Grand potential of free fermions on a three-dimensional net with coordination 4 and 5 at T = 1/2

The infinite net has sites A, B, C and D in each cell (r₁,r₂,r₃). The bonds are A–B, A–B(0,1,0), A–C, A–C(−1,−1,−1), A–D(0,0,−1), B–C(−1,0,0), B–D, C–D, C–D(0,1,0) and their translates, where a bare letter means cell 0. Spinless fermions hop with the one-particle matrix h, whose elements are −1 on every bond, with site energies −1 on A, C and 1 on B, D measured from the chemical potential. With Boltzmann's constant 1, bound W = −T ln 2 − Ω, where Ω is the grand potential per site.

Bounds are rounded outwards (lower ones down, upper ones up), and the gaps between them come from the printed numbers.

Over h's eigenvalues ε, Ω = ⟨ε⟩/2 − T⟨ln 2cosh(ε/2T)⟩. So W is the mean of g(x) = (1/2) ln cosh(√x) over the spectrum of x = h². As a sum of T ln(1 + x/ν²) over Matsubara frequencies ν, g has derivatives of alternating sign. The largest absolute row sum of h is 6, so x ≤ 36.

Summing the squares in a row of hᵏ gives the diagonal of h²ᵏ.
At A and C, h²: 6×1² = 6; h⁴: 6² + 4×2² + 13×1² = 65; h⁶: 14² + 12² + 3×10² + 9² + 8×3² + 9×2² + 30×1² = 859; h⁸: 65² + 30² + 29² + 2×28² + 2×21² + 2×20² + 2×19² + 3×18² + 17² + 3×16² + 7² + 7×5² + 22×4² + 5×3² + 32×2² + 20×1² = 12736.
At B and D, h²: 5×1² = 5; h⁴: 5² + 3×2² + 11×1² = 48; h⁶: 12² + 2×10² + 9² + 7² + 4² + 2×3² + 12×2² + 27×1² = 583; h⁸: 48² + 30² + 29² + 20² + 5×18² + 17² + 3×16² + 2×15² + 7² + 5×5² + 10×4² + 7×3² + 34×2² + 20×1² = 8125.

For k = 0, 1, …, the moments mₖ = ⟨xᵏ⟩ begin 1, 11/2, 113/2, 721, 20861/2, 329871/2, 2786647, 98988369/2. The means of (36 − x)xᵏ begin 61/2, 283/2, 1313, 31051/2, 421125/2, 3151031.

A Gauss, Radau or Lobatto rule replaces the spectrum by a few weighted nodes with the same moments up to order K, fixing none, one or both ends of x's range as nodes. The others are the roots of a polynomial that is orthogonal under the weight which vanishes at those ends. The rule integrates a Hermite interpolant of g, whose remainder has one sign, so rules with a node at 0 give lower bounds and the others upper bounds.
K = 1: Lobatto gives (61/72) g(0) + (11/72) g(36), so W ≥ 0.405.
   Gauss gives g(11/2), so W ≤ 0.831.
K = 2: Radau gives (105/226) g(0) + (121/226) g(113/11), so W ≥ 0.672.
   Radau gives 0.9726 g(283/61) + (105/3826) g(36) ≈ 0.717 + 0.073, so W ≤ 0.790.
K = 3: Lobatto gives 0.4236 g(0) + 0.5707 g(2626/283) + 0.005681 g(36) ≈ 0 + 0.672 + 0.015, so W ≥ 0.687.
   Gauss, from the roots of 35x² − 547x + 1031, gives 0.705827 g(2.19237) + 0.294173 g(13.4362) ≈ 0.29573 + 0.43730, so W ≤ 0.734.
K = 4: Radau, from the roots of 1031x² − 22175x + 92643, gives 0.3123 g(0) + 0.5305 g(5.675) + 0.1572 g(15.83) ≈ 0 + 0.450 + 0.258, so W ≥ 0.708.
   Radau, from the roots of 26699x² − 383651x + 630519, gives 0.6622 g(1.893) + 0.33647 g(12.477) + 0.001351 g(36) ≈ 0.2465 + 0.4778 + 0.0036, so W ≤ 0.728.
K = 5: Lobatto, from the roots of x² − 19.898x + 74.917, gives 0.290092 g(0) + 0.515052 g(5.0433) + 0.194483 g(14.855) + 0.000373381 g(36) ≈ 0 + 0.4027 + 0.3074 + 0.0010, so W ≥ 0.7111.
   Gauss, from the roots of 14466x³ − 405305x² + 2771569x − 2773883, gives 0.53186 g(1.2036) + 0.390767 g(8.88702) + 0.077375 g(17.927) ≈ 0.13552 + 0.44753 + 0.13700, so W ≤ 0.7201.

Gaps are relative to the last row's midpoint, W ≈ 0.717, and some odd K are skipped.
K | W ≥ | W ≤ | gap/W
6 | 0.7156 | 0.7193 | 0.52%
7 | 0.7161 | 0.7180 | 0.26%
8 | 0.71699 | 0.71781 | 0.11%
10 | 0.71726 | 0.71746 | 0.028%
12 | 0.717323 | 0.717369 | 0.0064%
14 | 0.717338 | 0.717349 | 0.0015%
These rules and 14 exact moments took 0.5 s. The high-temperature series begins 11/8 − 113/48 + 721/90 − 354637/10080 ≈ −28.15, with growing terms. At K = 8, knowing only x ≤ 72 gives W ≤ 0.71789, and having no ceiling W ≤ 0.71798, which multiply the gap by 1.1 and 1.2.

Now reverse the hopping's sign on the A–D(0,0,−1) bonds.
At A and C, h²: 6×1² = 6; h⁴: 6² + 4×2² + 13×1² = 65; h⁶: 14² + 12² + 3×10² + 9² + 4×3² + 7×2² + 34×1² = 819.
At B and D, h²: 5×1² = 5; h⁴: 5² + 3×2² + 11×1² = 48; h⁶: 12² + 2×10² + 9² + 7² + 3² + 10×2² + 28×1² = 551.
The moments become 1, 11/2, 113/2, 685, 18061/2, 251871/2, …, first differing at m₃. With the same K for both models, it takes K = 6 to prove that this raises Ω, by W ≤ 0.7116 against the old bound, W ≥ 0.7156.